21 + 7 unequal charges on the sphere S³ with the Coulomb repulsion 1/r

28 classical particles lie on the unit sphere in ℝ⁴: 21 of kind A with charge q = 1 and 7 of kind B with charge q = 3. A pair at chord distance r has the energy qq′ times 1/r. Enclose the lowest total energy E₀.

Bounds are rounded outwards (lower ones down, upper ones up). Unless stated otherwise, gaps come from the printed bounds.

With t = x·y = 1 − r²/2, two unit charges have f(t) = 1/(2 − 2t)^(1/2). The zonal polynomials of S³ are P₁ = t, P₂ = (4t² − 1)/3, P₃ = 2t³ − t, P₄ = (16t⁴ − 12t² + 1)/5, … By the addition theorem, Σ_ij z_i z_j P_k(t_ij) ≥ 0 for any weights z.

First take z = q. Then any h = Σ c_k P_k ≤ f with c₁, c₂, … ≥ 0 gives E₀ ≥ [1764c₀ − 84h(1)]/2, as Σq = 42 and Σq² = 84. That is the Delsarte–Yudin problem for M = 21 equal particles. If their low multipoles vanished, a particle's partners would have Σ t^j = M⟨t^j⟩ − 1, with the uniform average ⟨t^j⟩, that is −1, 4.25, −1, 1.625, −1, 0.6406, … The best h of degree m touches f at the nodes t of their Gauss or Radau rule, with weights w, and proves 42 Σ w f. The table uses the unrounded t and w.
m | t (w) | f(t) | lower bound
1 | −1/20 (20) | 0.6901 | 579.6
2 | −1 (3.78), 0.171 (16.22) | 0.5000, 0.7766 | 608.5
3 | −0.554 (9.05), 0.367 (10.95) | 0.5672, 0.8885 | 624.21
4 | −1 (1.1), −0.396 (9.63), 0.421 (9.27) | 0.5000, 0.5985, 0.9295 | 627.14
5 | −0.921 (1.61), −0.363 (9.33), 0.427 (9.06) | 0.5101, 0.6057, 0.9343 | 627.34

A single h touches f at the same t for all pairs, whatever their charges. Instead give pairs of the kinds a and b their own h_ab = c_ab + Σ G_k[a, b] P_k ≤ f. If the matrices G_k are positive semidefinite, each multipole term T_k = ½ Σ_ij q_i q_j G_k[a_i, a_j] P_k(t_ij) is nonnegative, and E is a constant plus Σ_pairs qq′(f − h_ab) + Σ T_k. A certificate of degree 4, checked in interval arithmetic, is
h_AA = 0.80279 + 0.53307 P₁ + 0.36351 P₂ + 0.2194 P₃ + 0.08616 P₄
h_AB = 0.795786 + 0.49364 P₁ + 0.3016 P₂ + 0.14643 P₃ + 0.04267 P₄
h_BB = 0.785156 + 0.45713 P₁ + 0.25024 P₂ + 0.09941 P₃ + 0.02114 P₄
The G_k pass an exact positivity test, with determinants 1.8×10⁻⁶, 2.2×10⁻⁶, 0.00037, 6.9×10⁻⁷. The constant is qq′c_ab for each pair, less ½q² Σ_k G_k[a, a] for each particle:
E₀ ≥ 210 × 0.80279 + 441 × 0.795786 + 189 × 0.785156 − 10.5 × 1.20214 − 31.5 × 0.82792 = 629.22006.

Semidefinite programs give the best certificates. The middle columns are the dual optimum's nearest shell with at least 0.05 partners, as t (partners), and are uncertified.
degree | A around A | A around B | B around B | lower bound | seconds
1 | −0.001 (20) | −0.051 (21) | −0.103 (6) | 579.9 | 0.05
2 | 0.247 (16.77) | 0.169 (16.21) | 0.084 (5.29) | 609.0 | 0.1
4 | 0.577 (7.9) | 0.405 (10.13) | 0.226 (3.61) | 629.222 | 0.2
5 | 0.627 (6.14) | 0.424 (9.95) | 0.216 (3.56) | 630.517 | 0.1
6 | 0.629 (5.61) | 0.444 (9.78) | 0.234 (3.03) | 630.898 | 0.2
10 | 0.624 (5.78) | 0.452 (9.28) | 0.258 (2.89) | 631.014 | 0.4
18 | 0.624 (5.78) | 0.452 (9.29) | 0.258 (2.89) | 631.014 | 0.8

The best of 800 numerical descents has its nearest pairs in these ranges (up to four in a row).
pairs | t (partners) | energy of all such pairs
A around A | 0.72 to 0.42 (6.48), 0.35 to −0.39 (8.67), −0.54 to −0.93 (4.86) | 166.2769
A around B | 0.52 to 0.27 (8.29), 0.12 (0.14), 0.03 to −0.5 (10.14), −0.67 to −0.89 (2.43) | 331.7812
B around B | 0.3 to 0.27 (3.14), −0.37 to −0.38 (0.57), −0.48 to −0.5 (0.86), −0.72 to −0.78 (1.43) | 133.3342
So 631.014 ≤ E₀ ≤ 631.393. Relative to the correlation energy (the 81.62 saved over random positions), the gap is 5.0% with a single h of degree 5, and with matrices 63% at degree 1, 27% at 2, 2.7% at 4, 1.1% at 5, 0.61% at 6, 0.46% at 10 and 0.46% at 18.

From unrounded values, the last gap comes from f − h on AA pairs (26%), f − h on AB pairs (21%), T₇ (16%), T₆ (13%) and other terms, each no larger (24% in all). In the degree-18 certificate, the top eigenvectors of G₁, G₂, …, times the charges, weight a B 2.7, 2.31, 1.76, 1.07, 0.21, −0.85 times as much as an A, against the charge ratio 3.